Choosing N-representability conditions beyond P, Q and G: one C=S bond and two lone pairs of the molecule CC(C)C=S with its C2–C4 bond stretched to 1.65 Å

The molecule C₄H₈S (SMILES CC(C)C=S, with its heavy atoms numbered from the left), with its C2–C4 bond stretched from 1.49 to 1.65 Å. Bond lengths in Å: C4–S 1.61. We keep 8 electrons in 6 atom-centred combinations of RHF/6-31G orbitals, and freeze the other 40. They are 1 = sp(C4→S), 2 = sp(S→C4), 3 = s(S), 4 = pz(C4), 5 = pz(S), 6 = p(S).

H = Σ h_pq E_pq + ½ Σ (pq|rs)(E_pq E_rs − δ_qr E_ps), where E_pq = a_p†a_q + b_p†b_q, and a and b annihilate up and down electrons. Our bounds are for this finite model, defined by these rounded integrals, with h_pq = h_qp, (pq|rs) = (qp|rs) = (rs|pq) and all others zero. All energies are in millihartree.
h11 = −3219, h22 = −3475, h33 = −3513, h44 = −2627, h55 = −3153, h66 = −3135, h12 = −534, h13 = −78, h16 = −4, h23 = −298, h26 = 2, h45 = −87
(11|11) = 813, (11|22) = 449, (11|33) = 298, (11|44) = 608, (11|55) = 333, (11|66) = 334, (22|22) = 592, (22|33) = 466, (22|44) = 342, (22|55) = 465, (22|66) = 459, (33|33) = 557, (33|44) = 246, (33|55) = 468, (33|66) = 459, (44|44) = 614, (44|55) = 280, (44|66) = 274, (55|55) = 478, (55|66) = 418, (66|66) = 463
(12|12) = 17, (13|13) = 10, (14|14) = 70, (15|15) = 2, (16|16) = 4, (23|23) = 58, (24|24) = 4, (25|25) = 46, (26|26) = 45, (34|34) = 2, (35|35) = 93, (36|36) = 89, (45|45) = 4, (46|46) = 1, (56|56) = 26
(11|12) = 32, (11|13) = −55, (11|16) = 2, (11|23) = 58, (11|26) = 1, (11|45) = −7, (22|12) = 33, (22|13) = −3, (22|16) = 1, (22|23) = 57, (22|26) = −1, (22|45) = 2, (33|12) = −8, (33|13) = 23, (33|23) = −30, (33|26) = −1, (33|45) = −10, (44|12) = 11, (44|13) = −41, (44|16) = 1, (44|23) = 43, (44|36) = −1, (44|45) = −12, (55|12) = 9, (55|13) = 5, (55|16) = 1, (55|23) = 27, (55|26) = −1, (55|45) = −3, (66|12) = 10, (66|13) = 5, (66|23) = 27, (66|26) = −1, (66|45) = −3
(12|13) = −4, (12|23) = 16, (12|45) = 5, (13|23) = −15, (14|15) = 3, (14|24) = 6, (14|25) = 17, (14|34) = −8, (14|35) = 12, (14|46) = 1, (15|24) = 2, (15|25) = 2, (15|35) = 5, (16|26) = 5, (16|36) = 6, (23|45) = 4, (24|25) = 7, (24|34) = −1, (24|35) = 7, (25|34) = −1, (25|35) = 34, (26|36) = 33, (34|35) = −7

How cheaply can we bound the energy E of the lowest singlet to within 0.2? The variational 2-RDM (two-electron reduced density matrix) lower bound, or bootstrap, is a semidefinite program. Its unknowns are the one- and two-body moments (expectation values), and it minimizes ⟨H⟩ under conditions that the true state meets. The moments that it finds, the minimizer, need not be those of any state. They can be taken real, and averaged over spin rotations and the changes of orbitals' signs that leave H unchanged. We start with the sum rules ⟨N⟩ = 8, ⟨E_pq N⟩ = 8⟨E_pq⟩ and ⟨S²⟩ = 0, and with ⟨O†O⟩ ≥ 0 for every O that removes two electrons (the P condition), adds two (Q) or moves one (G). At each step we try further conditions, going on to larger ones, up to a limit, if none gains much. We shortlist them by their results, and from that list keep the cheapest that meets the target, or else the cheapest that gains at least three quarters as much as the best.

For orbital 1, say, α1 = a1†a1, β1 = b1†b1, α1′ = 1 − α1, n1 = E11, m1 = 2 − n1, q1 = n1 − 1, S1 is its spin, and z1 and s1 project on zero and single occupation. A configuration lists the number of electrons in each orbital. The upper bound comes from a trial state, here the lowest singlet eigenvector, at −15969.183. Its main configurations, with their weights rounded down, are 112112 37.1%, 202112 14.6%, 112022 13.6%, 022112 13.2%, 202022 9.7%, 112202 4.4%. Numbers are computed in floating point unless they are called proved. Proved bounds are rounded outwards. Unproved energies and gains can be off by 1 in their last digit, as we round them so that they add up. Working uses the printed numbers, an expectation value given without working uses the unrounded moments, and a 0 may be a small number rounded.

Step 1. P, Q and G give −15971.523, which leaves a gap of 2.340. We show a few of the moments, rounded, in units of 10⁻⁴. We mostly pick ones that differ a lot from the trial state's, or that a test below depends on.
moment | meaning | trial state | minimizer
s4 | pz(C4) singly occupied | 6519 | 6613
s5 | pz(S) singly occupied | 6519 | 6594
z6 | p(S) empty | 3 | 6
S4·S5 | spin correlation of pz(C4) and pz(S) | −4872 | −4932
S4·S6 | spin correlation of pz(C4) and p(S) | 0 | −8
E23 | an electron from s(S) to sp(S→C4) | 42 | 48
E23² | a pair from s(S) to sp(S→C4) | −258 | −337
Against the trial state, the minimizer changes the terms of H that move no electrons by −3.49. Among the others, it saves most on moving a pair from s(S) to sp(S→C4) (−0.46), then an electron from s(S) to sp(S→C4) (−0.46), then a pair from p(S) to sp(S→C4) (−0.29).

Erdahl's T1 condition is ⟨O†O + OO†⟩ ≥ 0 for any sum O of products of three annihilators. The three-body terms cancel. T2 is like T1, but for products of a creator followed by two annihilators. The negative eigenvalues of the whole T1 matrix, over spin orbitals, add up to −254 in those units, with most weight on products of the orbitals 244 (15%), 445 (10%), 155 (9%) and 112 (7%). Those of T2 add up to −1997, led by 5†24 (6%), 4†15 (5%), 5†12 (3%) and 4†12 (3%).

To find the numbered tests, we scan thousands of simple inequalities at the minimizer, and pick a few that it breaks, favouring short ones with a large estimated gain. For contrast, we sometimes add one that it meets.

(1) An odd number of electrons in pz(C4) leaves a net spin. With Y = q4 and T = S4 + 2 S6, Y + 2Tz is odd, so its square is at least 1, and averaging over rotations gives 3Y² + 4T² ≥ 3.
⟨Y²⟩ = ⟨1 − s4⟩ = 10000 − 6613 = 3387
⟨T²⟩ = ⟨¾ s4 + 3 s6 + 4 S4·S6⟩ = ¾(6613) + 3(5) + 4(−8) ≈ 4943
⟨3Y² + 4T² − 3⟩ = 3(3387) + 4(4943) − 30000 = −67, which is impossible. The trial state gives 1.6.

(2) The spin of p(S) can't pair fully with pz(C4) and pz(S) at once. They have spin j ≤ 1, and its product with a spin ½ is at least −(j + 1)/2. So S6·(S4 + S5) ≥ −s6.
⟨s6 + S4·S6 + S5·S6⟩ = 5 + (−8) + 0 = −3, which is impossible. The trial state gives 0.1.

(3) X = q4 + q5, the electrons in pz(C4) and pz(S) less 2, takes integer values, so X² ≥ X.
⟨X⟩ = ⟨q4 + q5⟩ = −1764 + 1802 = 38
⟨X²⟩ = ⟨2 − s4 − s5 + 2 q4q5⟩ = 20000 − 6613 − 6594 + 2(−3371) = 51
⟨½X(X − 1)⟩ = ½(51) − ½(38) = 6.5, so it holds. The trial state gives 19.4.

T2′ extends T2 by letting each of its two squares add its own single annihilators, on any of the same orbitals, to O. Three sets in braces give the orbitals for each of O's three factors. Doublet or quartet limits O to that spin. We can ask that a few orbitals have a positive reduced density matrix, with only the electron numbers and spins that the other orbitals can complete. Its higher moments are new unknowns, shared with any other condition on those orbitals.
A condition's cost is its number of Lagrange multipliers: one for an equation or inequality, and r(r + 1)/2 for each spin block with r rows, which makes 2034 for P, Q and G. Its least eigenvalue is that of its matrix at the current minimizer, in the moments' units, with a row for each distinct product of operators. Its gain is the rise in the bound when we add it and solve again. A density matrix has a row for each allowed state. Higher moments are chosen to make the least eigenvalue as large as possible, even where kept conditions share them.
To search for good orbitals for a type of condition, we estimate the gains of many choices, solve with up to three of the most promising, and list the best. Other candidates may just take the orbitals of a numbered test. In all we solve with 16 conditions, and list 9.
condition | cost | least eigenvalue | gain
(1) alone | 1 | – | 0.028
(2) alone | 1 | – | 0.024
(1) for every choice of orbitals | 30 | – | 0.028
(2) for every choice of orbitals | 60 | – | 0.024
quartet T2 on {4,5}†{1,4,5}{2,4,5} | 78 | −20 | 0.267
T1 on {4,5}{4,5}{1,2,3,5} | 111 | −25 | 0.295
T2′ on {4,5}†{4}{1,2} | 146 | −11 | 0.106
T2 on {4,5}†{4,5}{1,2,3} | 378 | −25 | 0.432
density matrix of {1,2,4,5} | 507 | −2.4 | 1.347
We keep the density matrix of {1,2,4,5}, and the gap falls to 0.993.

Step 2. The unit is now 10⁻⁵.
moment | meaning | trial state | minimizer
m6 | holes in p(S) | 66 | 128
S3·S6 | spin correlation of s(S) and p(S) | 0 | 14
S4·S6 | spin correlation of pz(C4) and p(S) | 0 | −54
E13 | an electron from s(S) to sp(C4→S) | 691 | 724
E23 | an electron from s(S) to sp(S→C4) | 416 | 491

The negative eigenvalues of T1 add up to −279, led by 244 (20%), 145 (13%), 123 (13%) and 445 (9%). Those of T2 add up to −4825, led by 5†24 (3%), 4†45 (3%), 3†34 (3%) and 3†35 (3%).

(4) W = 3 S4·S6 − 5 S3·S6 vanishes unless p(S) has an unpaired electron. If only orbital 4 has one too, W ≥ −9/4, and if only 3 has, W ≥ −5/4. If both have, W is −½ in the quartet and −3 or 4 in the doublets. So W ≥ −3 s6.
⟨3 s6 + 3 S4·S6 − 5 S3·S6⟩ = 3(51) + 3(−54) − 5(14) = −79, which is impossible. The trial state gives 3.8.

Braces limit O to some orbitals.
We solve with 13 conditions, and list 6.
condition | cost | least eigenvalue | gain
quartet T2 on {1,3}†{1,3,5}{2,3,5} | 78 | −10 | 0.013
T2′ on {4,6} | 81 | −11 | 0.011
density matrix of {3,4,6} | 91 | −1.5 | 0.023
density matrix of {1,2,3} | 91 | −3.6 | 0.196
T1 on {1,2,3,4} | 220 | 26 | 0.000
T1 on {2,4}{1,2,4,5}{1,3,4,5} | 510 | −41 | 0.051
We keep the density matrix of {1,2,3}, and the gap falls to 0.797.

Step 3.
moment | meaning | trial state | minimizer
s4 | pz(C4) singly occupied | 65187 | 65417
z6 | p(S) empty | 32 | 40
S3·S6 | spin correlation of s(S) and p(S) | 0 | 8
S4·S6 | spin correlation of pz(C4) and p(S) | 0 | −20
E13 | an electron from s(S) to sp(C4→S) | 691 | 771

The negative eigenvalues of T1 add up to −251, led by 244 (19%), 145 (12%), 155 (9%) and 123 (9%). Those of T2 add up to −3735, led by 4†45 (4%), 5†24 (4%), 5†45 (4%) and 4†15 (4%).

(5) The spin of s(S) can couple to p(S) only while that holds one electron, and S3·S6 is −¾ in a singlet and ¼ in a triplet. So S3·S6 ≤ ¼ s6.
⟨¼ s6 − S3·S6⟩ = ¼(16.4) − 7.6 = −3.5, which is impossible. The trial state gives 0.3.

(6) This tests the amplitude for moving an electron from pz(C4) to pz(S) with the T2 operators u = b6†a4a6 and v = b6†a5a6, writing (u,v) for ⟨u†v + vu†⟩.
(u,u) = ⟨α4α6β6′ + α4′α6′β6⟩ = ⟨½ m6 − z6 + ⅔ S4·S6⟩ = ½(96) − 40 + ⅔(−20) ≈ −5.3, which is already impossible
(v,v) = ⟨α5α6β6′ + α5′α6′β6⟩ = ⟨½ m6 − z6 + ⅔ S5·S6⟩ = ½(96) − 40 + ⅔(2) ≈ 9.3
(u,v) = ⟨−a5†a4α6′ + a5†a4β6′⟩ = ⟨⅙ E54m6 − ⅓ E56E64⟩ = ⅙(33) − ⅓(25) ≈ −2.8
For O = 5u + v, (O,O) = 25(−5.3) + 9.3 + 10(−2.8) ≈ −151, which is impossible. The trial state gives 17.5.

We solve with 22 conditions, and list 12. From a long list like this one we also drop some at random, but never the best of all.
condition | cost | least eigenvalue | gain
(5) alone | 1 | – | 0.003
(6) alone | 1 | – | 0.004
T2 on {6}†{6}{4,5} | 13 | −5.9 | 0.005
(5) for every choice of orbitals | 30 | – | 0.003
T1 on {1,2,3,4} | 220 | 22 | 0.000
quartet T2 on {1,3,5}†{1,3,4,5}{2,3,4,5} | 465 | −23 | 0.117
density matrix of {1,3,4,5} | 507 | −6.2 | 0.451
T1 on {2,4}{1,3,4,5}{2,3,4,5} | 510 | −42 | 0.060
T1 on {1,2,4,5}{1,2,4,5}{2,3,4,5} | 721 | −54 | 0.077
T1 on {1,2,3,4,5} | 875 | −58 | 0.081
T2′ on {1,2,3,4,5}†{4,5}{2,3,4} | 2470 | −139 | 0.204
all of T1 | 2695 | −72 | 0.154
We keep the density matrix of {1,3,4,5}, and the gap falls to 0.346.

Step 4. The unit is now 10⁻⁴.
moment | meaning | trial state | minimizer
m3 | holes in s(S) | 55 | 58
q1q4 | excess electrons in sp(C4→S) times excess electrons in pz(C4) | −859 | −872
q1q5 | excess electrons in sp(C4→S) times excess electrons in pz(S) | 844 | 858
q5m6 | excess electrons in pz(S) times holes in p(S) | 4 | 8
E26² | a pair from p(S) to sp(S→C4) | −152 | −180
Against the trial state, the minimizer changes the terms of H that move no electrons by −0.39. Among the others, it saves most on moving an electron from s(S) to sp(S→C4) (−0.17), then a pair from p(S) to sp(S→C4) (−0.13), then an electron from s(S) to sp(C4→S) (−0.12).

The negative eigenvalues of T1 add up to −6, led by 145 (19%), 245 (16%), 445 (9%) and 344 (7%). Those of T2 add up to −153, led by 3†35 (5%), 3†56 (4%), 3†34 (4%) and 6†34 (3%).

We solve with 9 conditions, and list 8.
condition | cost | least eigenvalue | gain
density matrices of {1,3,6}, {1,4,6}, {2,3,6} and {2,4,6} | 364 | −0.08 | 0.020
quartet T2 on {2,3,4,5}†{1,3,4,5}{2,3,4,5} | 820 | −2.1 | 0.087
T1 on {1,2,3,4,5} | 875 | −1.4 | 0.021
quartet T2 on {2,3,4,5}†{1,3,4,5,6}{2,3,4,5,6} | 1830 | −2.2 | 0.090
T2′ on {1,2,3,6}†{4,5}{1,2,3} | 2130 | −2.8 | 0.078
T2′ on {1,2,3,4,5}†{4,5}{2,3,4} | 2470 | −2.3 | 0.044
all of T1 | 2695 | −2.4 | 0.098
T2′ on {1,2,3,4,5}†{2,3,5}{1,2,3,4,5} | 7705 | −4.3 | 0.225
We keep T2′ on {1,2,3,4,5}†{2,3,5}{1,2,3,4,5}, and the gap falls to 0.121.

These four additions cost 8810, and meet the target. Leaving out each addition in turn would lose 0.087, 0.005, 0.092 and 0.225. So the density matrix of {1,2,3}, the costliest that the target can spare, could now be dropped, which would save 91 and leave a gap of 0.126. For comparison, P, Q and G would leave 1.099 with all of T1 at a cost of 2695, or 0.044 with all of T2′ at a cost of 30201.

For the conditions that we kept, the Lagrange multipliers write H as a constant plus terms with nonnegative expectation values (a sum-of-squares certificate, too long to print). Rounding them and the trial state, checking in exact arithmetic and rounding the result outwards proves −15969.305 ≤ E ≤ −15969.183.
Evaluating the certificate in the trial state shows where the remaining gap is, rounded so as to add up: 0.026 in P, 0.026 in Q, 0.014 in G, 0.007 in the density matrix of {1,2,4,5}, 0.001 in the density matrix of {1,3,4,5} and 0.047 in T2′ on {1,2,3,4,5}†{2,3,5}{1,2,3,4,5}. The other condition has under 0.001.